Bounds on the charge gap of quinazoline in the Pariser–Parr–Pople model

The molecule is C₈H₆N₂, with the SMILES c1ccc2ncncc2c1. Its 10 heavy atoms, numbered in that order, have one π orbital each, and the 11 bonds are 1–2–…–10, 1–10 and 4–9. The Hamiltonian is H = −t Σ hᵢⱼ + Σ εᵢnᵢ + U Σ nᵢ↑nᵢ↓ + Σ Vᵢⱼ(nᵢ − 1)(nⱼ − 1), where hᵢⱼ = Σσ (c†ᵢσ cⱼσ + h.c.) hops along a bond. Here t = 2.4 eV and U = 11.26 eV. The site energy εᵢ is −2 eV on nitrogens 5 and 7, and 0 elsewhere. The geometry is idealized as flat, with bonds of 1.4 Å and regular rings. The last sum has each pair of atoms once. At r Å apart, Vᵢⱼ is Ohno's form U/√(1 + (Ur/14.4)²) rounded to 0.01 eV, which at the shortest distances gives 7.59 eV at 1.40 Å, 5.25 eV at 2.425 Å and 4.68 eV at 2.80 Å.

E(N) is the lowest energy of this finite lattice model with N π electrons and any spin. We bound Δ = E(11) + E(9) − 2E(10), the model's ionization energy less its electron affinity.

Bounds are rounded outwards (lower ones down, upper ones up). Differences and percentages come from the printed numbers.

The Hückel levels are −5.9969, −4.4162, −3.7816, −2.6847, −1.8941, 1.0156, 2.0684, 2.8674, 3.4859 and 5.3362 eV, so 10 free electrons close a shell below a gap of 2.9097 eV. Atom by atom, the frontier orbitals are (0.40, −0.15, −0.52, −0.26, 0.35, 0.24, −0.16, −0.23, −0.03, 0.47) at −1.8941 eV and (0.15, 0.32, −0.29, −0.20, 0.36, −0.26, −0.25, 0.58, 0.01, −0.39) at 1.0156 eV. The interaction alone is least for occupations such as 1111111110, 1111111111 and 2111111111, with 9, 10 and 11 electrons.

energy | N = 9 | N = 10 | N = 11 | second difference
free electrons | −35.6529 | −37.5470 | −36.5314 | 2.9097
least interaction energy | 0 | 0 | 11.26 | 11.26
best determinant found (upper bounds) | −28.202 | −27.248 | −18.010 | 8.284
Lanczos vector (upper bounds) | −29.300 | −28.514 | −19.098 | 8.630

The Lanczos vectors have spins 1/2, 0 and 1/2. To prove Δ > 0, lower bounds on E(9) and E(11) must add up to more than 2×(−28.514) = −57.028 eV. For each N we minimize ⟨H⟩ over moments for which ⟨A†B⟩ is a positive semidefinite matrix and ⟨A†(Σnᵢ − N)⟩ = 0, and verify the dual solution in interval arithmetic. For N = 9 and 11 every multiplet has a member with total Sᶻ = ½, so that is fixed too. Rung 0 draws A and B from 1, cᵢσ, nᵢ, nᵢ↑nᵢ↓, cᵢ↑cᵢ↓ and the spins Sᵢ, and each later rung adds a family, all together with adjoints, spin-rotated images and i ↔ j.

rung | added | most moments | seconds | E(9) ≥ | E(10) ≥ | E(11) ≥ | Δ ≥ | Δ ≤
0 | – | 615 | 0.7 | −36.828 | −36.840 | −26.570 | −6.370 | 25.282
1 | nᵢ↓cᵢ↑ on the 10 atoms | 885 | 1.5 | −34.120 | −33.055 | −23.863 | −0.955 | 17.712
2 | c†ᵢσ cⱼσ′ and cᵢσ cⱼσ′ on the 11 bonds | 2615 | 23 | −31.085 | −29.990 | −20.802 | 5.141 | 11.582
3 | Sᶻᵢcⱼ↑ + S⁻ᵢcⱼ↓ on the 11 bonds | 3647 | 51 | −30.807 | −29.697 | −20.540 | 5.681 | 10.996

Rung 2 is the first to prove Δ > 0. By the last, 10 electrons are favoured over both 9 and 11 for every chemical potential between −28.514 + 30.807 = 2.293 and −20.540 + 28.514 = 7.974 eV. From rung 2 on, the interaction provably widens the free gap of 2.9097 eV. The last brackets on the three energies are 1.507, 1.183 and 1.442 eV wide, which makes that on Δ 5.315 eV wide, or 62% of the trial states' |Δ|.

Rung 2 gives these bounds when it is told less about the sector.

rung 2 with | E(9) ≥ | E(10) ≥ | E(11) ≥ | Δ ≥ | Δ ≤
no condition on Sᶻ | −31.524 | −29.990 | −21.222 | 4.282 | 11.582
only ⟨Σnᵢ⟩ = N | −31.524 | −29.991 | −21.222 | 4.282 | 11.584

These are some of the last rung's uncertified moments, with the trial states' in brackets.

moment | N = 9 | N = 10 | N = 11
⟨n₁⟩ | 0.880 (0.877) | 1.010 (1.010) | 1.097 (1.080)
⟨n₂⟩ | 0.887 (0.922) | 0.973 (0.974) | 1.095 (1.088)
⟨n₃⟩ | 0.836 (0.794) | 1.006 (1.008) | 1.129 (1.143)
⟨n₄⟩ | 0.893 (0.897) | 0.894 (0.885) | 0.903 (0.871)
⟨n₅⟩ | 1.102 (1.122) | 1.243 (1.258) | 1.380 (1.443)
⟨n₆⟩ | 0.676 (0.643) | 0.785 (0.766) | 0.879 (0.817)
⟨n₇⟩ | 1.143 (1.199) | 1.241 (1.255) | 1.347 (1.380)
Σ⟨nᵢ↑nᵢ↓⟩ | 1.570 (1.695) | 2.116 (2.124) | 2.585 (2.696)